Magnetization steps of spins 1/2 on a ring of 4 diamonds

All 12 sites have spin s = 1/2. H = Σ J Sᵢ·Sⱼ over 20 bonds:
J = 2 on 1–2, 1–3, 1–11, 1–12, 2–4, 3–4, 4–5, 4–6, 5–7, 6–7, 7–8, 7–9, 8–10, 9–10, 10–11, 10–12
J = 1 on 2–3, 5–6, 8–9, 11–12
Bound the lowest energy E(S) of each total spin. With M the total Sᶻ, which M are provably the ground state's in H − hM?

Bounds on E(S) are rounded outwards (lower ones down, upper ones up). Gaps, steps and percentages come from the printed numbers.

The polarized state has E(6) = 16×0.5 + 4×0.25 = 9. A magnon Σ uᵢS⁻ᵢ lowers this by ε if εuᵢ = Σⱼ J sⱼ(uᵢ − uⱼ). Here Σⱼ J sⱼ is 4 on {1,4,7,10} and 2.5 on {2,3,5,6,8,9,11,12}, which leads to ε(ε − 2)(ε − 3)⁴(ε − 4)(ε − 6)(ε² − 6ε + 4)² = 0. The largest ε is 6. Magnons are bosons whose hard cores and SᶻSᶻ repulsion (J > 0) only raise the energy, so E(6 − k) ≥ 9 − 6k, and ε is the saturation field. A mode with this ε has u = 2 on {1,4,7,10} and −1 on {2,3,5,6,8,9,11,12}.

For S = 3, split H − 6M into solvable pieces and their symmetry images, whose minima add up to a lower bound. S(A) sums the spins on the sites A, and a ⊗ b → c gives the sizes of two spins and of their sum. M′ is a piece's own M:
  −3 S₂·S₃ is least at 1/2 ⊗ 1/2 → 1: 3×(−0.25) = −0.75; likewise S₅·S₆, S₈·S₉ and S₁₁·S₁₂
  S(1,2,3)² − 3M′ is least at spin 1/2: 0.75 − 3×(1/2) = −0.75 [8 images]
Bonds in several pieces get their full J: 2×2 − 3 = 1 on 2–3 (and bonds equivalent by symmetry). The pieces' fields total 2×3 = 6 on every site. Subtract the squares' s(s+1) terms, 18. The sum is −4×0.75 − 8×0.75 − 18 = −27, so at M = S, E(S) ≥ −27 + 6S.

A moment bound minimizes ⟨H⟩ requiring only ⟨O†O⟩ ≥ 0 for spin polynomials O of a given degree (at degree 3, scalars and vectors on connected sites), and that S² acts as S(S+1) in the moments used. From degree 2 it also uses two facts about a sector's lowest state: ⟨[H, Sᵢ·Sⱼ×Sₖ]⟩ = 0, and ⟨[O, [H, O]]⟩ ≥ 0 for O = Σ c Sᵢ·Sⱼ. At S = 3 the sizes are 7 (<0.1 s), 70 (<0.1 s) and 145 (0.1 s) moments. Certified bounds on E(S), with the pieces retuned for each S:
S | multiplets | magnons ≥ | pieces ≥ | degree 1 ≥ | degree 2 ≥ | degree 3 ≥ | trial ≤
5 | 11 | 3.000 | 3.000 | −12.001 | 2.999 | 2.999 | 3.000
4 | 54 | −3.000 | −3.000 | −17.001 | −2.643 | −2.545 | −2.523
3 | 154 | −9.000 | −9.000 | −21.001 | −7.287 | −7.138 | −7.088
2 | 275 | −15.000 | −12.000 | −19.114 | −10.687 | −10.658 | −10.648
1 | 297 | −21.000 | −12.000 | −16.925 | −9.972 | −9.816 | −9.638
0 | 132 | −27.000 | −12.000 | −14.273 | −9.250 | −9.064 | −8.999

Relative to the spectrum's width, about 9 + 10.648 = 19.648, the worst gaps to the trial energies are 92% for magnons (at S = 0), 15% for pieces (at S = 0), 76% for degree 1 (at S = 5), 1.7% for degree 2 (at S = 1) and 0.91% for degree 3 (at S = 1).

M = S is lowest wherever its trial energy − hS is below the lower bound − hS′ of every other spin S′. That proves these steps below saturation:
  M = 2 between h = 0 and −7.138 + 10.648 = 3.51
  M = 3 between h = −7.088 + 10.658 = 3.57 and −2.545 + 7.088 = 4.543
  M = 4 between h = −2.523 + 7.138 = 4.615 and 3 + 2.523 = 5.523
  M = 5 between h = 3 + 2.545 = 5.545 and 9 − 3 = 6
The widest of these, at 1/3 of the full M, spans 59% of the saturation field. With the upper and lower bounds swapped, the same test shows that S = 0 and 1 are never lowest at any h ≥ 0.